Two-mode Dicke model of 2 + 5 qubits

Qubits with Pauli matrices X, Y, Z form groups of N = 2 and 5, and Σₛ sums over group s. They couple to two untruncated modes through q = a + a†, q′ = b + b† and yₛ = ΣₛXᵢ/√Nₛ. In units of a's quantum,
H = a†a + b†b + 0.5Σ₁Zᵢ + Σ₂Zᵢ + 0.6qy₁ + 0.25qy₂ − 0.5q′y₁ + 0.5q′y₂.
Enclose the ground energy E over all spin sectors, and ⟨q²⟩.

Bounds are rounded outwards (lower ones down, upper ones up), and product states' energies are rounded up. Gaps come from the printed numbers.

With |A|² = A†A, a†a = |a − a†|²/4 + q²/4 − 1/2, so the commuting coordinates x = (q, q′, y₁, y₂) have the potential xᵀKx/4, with K = [1, 0, 1.2, 0.5; 0, 1, −1, 1; 1.2, −1, 0, 0; 0.5, 1, 0, 0]. The qubits' splittings are Δ = 1, 2. If each group were an oscillator (Holstein–Primakoff), the squared frequencies would be the eigenvalues of diag(1, 1, 1, 2)(K + diag(0, 0, 1, 2)), so z⁴ − 7z³ + 10.06z² + 4.2z − 2.48 = 0 and z ≈ −0.583, 0.357, 2.54, 4.69. A negative root means that ⟨X⟩ = 0 is unstable at large N, so there is no estimate. A product state with ⟨X⟩ = 0.925, −0.281, and each mode in its best Gaussian state, gives E ≤ −6.510. Ritz's method on 8928 permutation-symmetric states about ⟨X⟩ = 0 gives E ≤ −6.707, a gain of C ≈ 0.197.

From below, subtract |A|²/4 for one operator A on each mode and each qubit, as if the ground state were a Gaussian in x.
For a: A = (a − a†) + 0.89q + 0.88y₁ + 0.17y₂. Its commutator leaves (0.89 − 1)/2 = −0.055.
For b: A = (b − b†) + 0.78q′ − 0.86y₁ + 0.38y₂. Its commutator leaves (0.78 − 1)/2 = −0.11.
For a qubit of group 1: A = −icY + 1.64(X − y₁/√2) + (0.36q − 0.35q′ + 1.05y₁ + 0.03y₂)/√2. Its own X has the weight 1.64 + (1.05 − 1.64)/2 = 1.345, so c = 1/1.345 ≈ 0.74349 makes the commutator supply 0.5Z. In the sum over the group, Σ(X − y/√N)² = N − y² and its cross terms cancel, so the group costs 2(c² + 1.64²)/4 ≤ 1.622.
For a qubit of group 2: A = −icY + 1.47(X − y₂/√5) + (0.23q + 0.5q′ + 0.1y₁ + 1.4y₂)/√5. Its own X has the weight 1.47 + (1.4 − 1.47)/5 = 1.456, so c = 2/1.456 ≈ 1.3736, and the cost is 5(c² + 1.47²)/4 ≤ 5.06.
Let W's rows be the linear forms in x that end each A. What is left of K is
K + diag(0, 0, 1.64², 1.47²) − WᵀW = [0.0254, 0.011, 0.0158, 0.0159; 0.011, 0.0191, −0.0117, 0.0141; 0.0158, −0.0117, 0.0631, 0.0057; 0.0159, 0.0141, 0.0057, 0.0267].
That is positive semidefinite, with the nonzero pivots 0.025, 0.014, 0.029, 0.012, so E ≥ −0.055 − 0.11 − 1.622 − 5.06 = −6.847.

With more digits, and with parts of W left out:
restriction | lower bound | gap/C | time
no x in the modes' A (adiabatic) | −7.511 | 4.1 | 20 ms
W diagonal | −8.216 | 7.7 | 20 ms
no q or q′ in the qubits' A | −7.188 | 2.4 | 20 ms
no y in the modes' A | −7.118 | 2.1 | 20 ms
no restriction | −6.817 | 0.56 | 20 ms

Re-optimized squares give H + 0.05q² ≥ −6.704 and H − 0.05q² ≥ −6.978. Subtracting E ≤ −6.707 and dividing shows 0.06 ≤ ⟨q²⟩ ≤ 5.42 in the ground state, where a's vacuum has 1.

With one thing changed, and C taken afresh in each row:
change | product state's ⟨X⟩ | its energy | oscillator estimate | E | gap/C
mode–qubit couplings × 0.25 | 0, 0 | −6.00000 | −6.02667 | [−6.02635, −6.02623] | 0.0046
× 0.5 | 0, 0 | −6.0000 | −6.1272 | [−6.1169, −6.1139] | 0.026
× 0.75 | 0.706, −0.077 | −6.059 | unstable | [−6.330, −6.301] | 0.12
× 1.5 | 0.989, −0.82 | −9.212 | unstable | [−9.480, −9.279] | 3.0
× 2 | 0.997, −0.944 | −14.528 | unstable | [−14.727, −14.551] | 7.7
each N × 4 | 0.925, −0.281 | −26.040 | unstable | [−26.330, −26.185] | 1.0
each N × 20 | 0.925, −0.281 | −130.202 | unstable | [−130.484, −130.345] | 0.97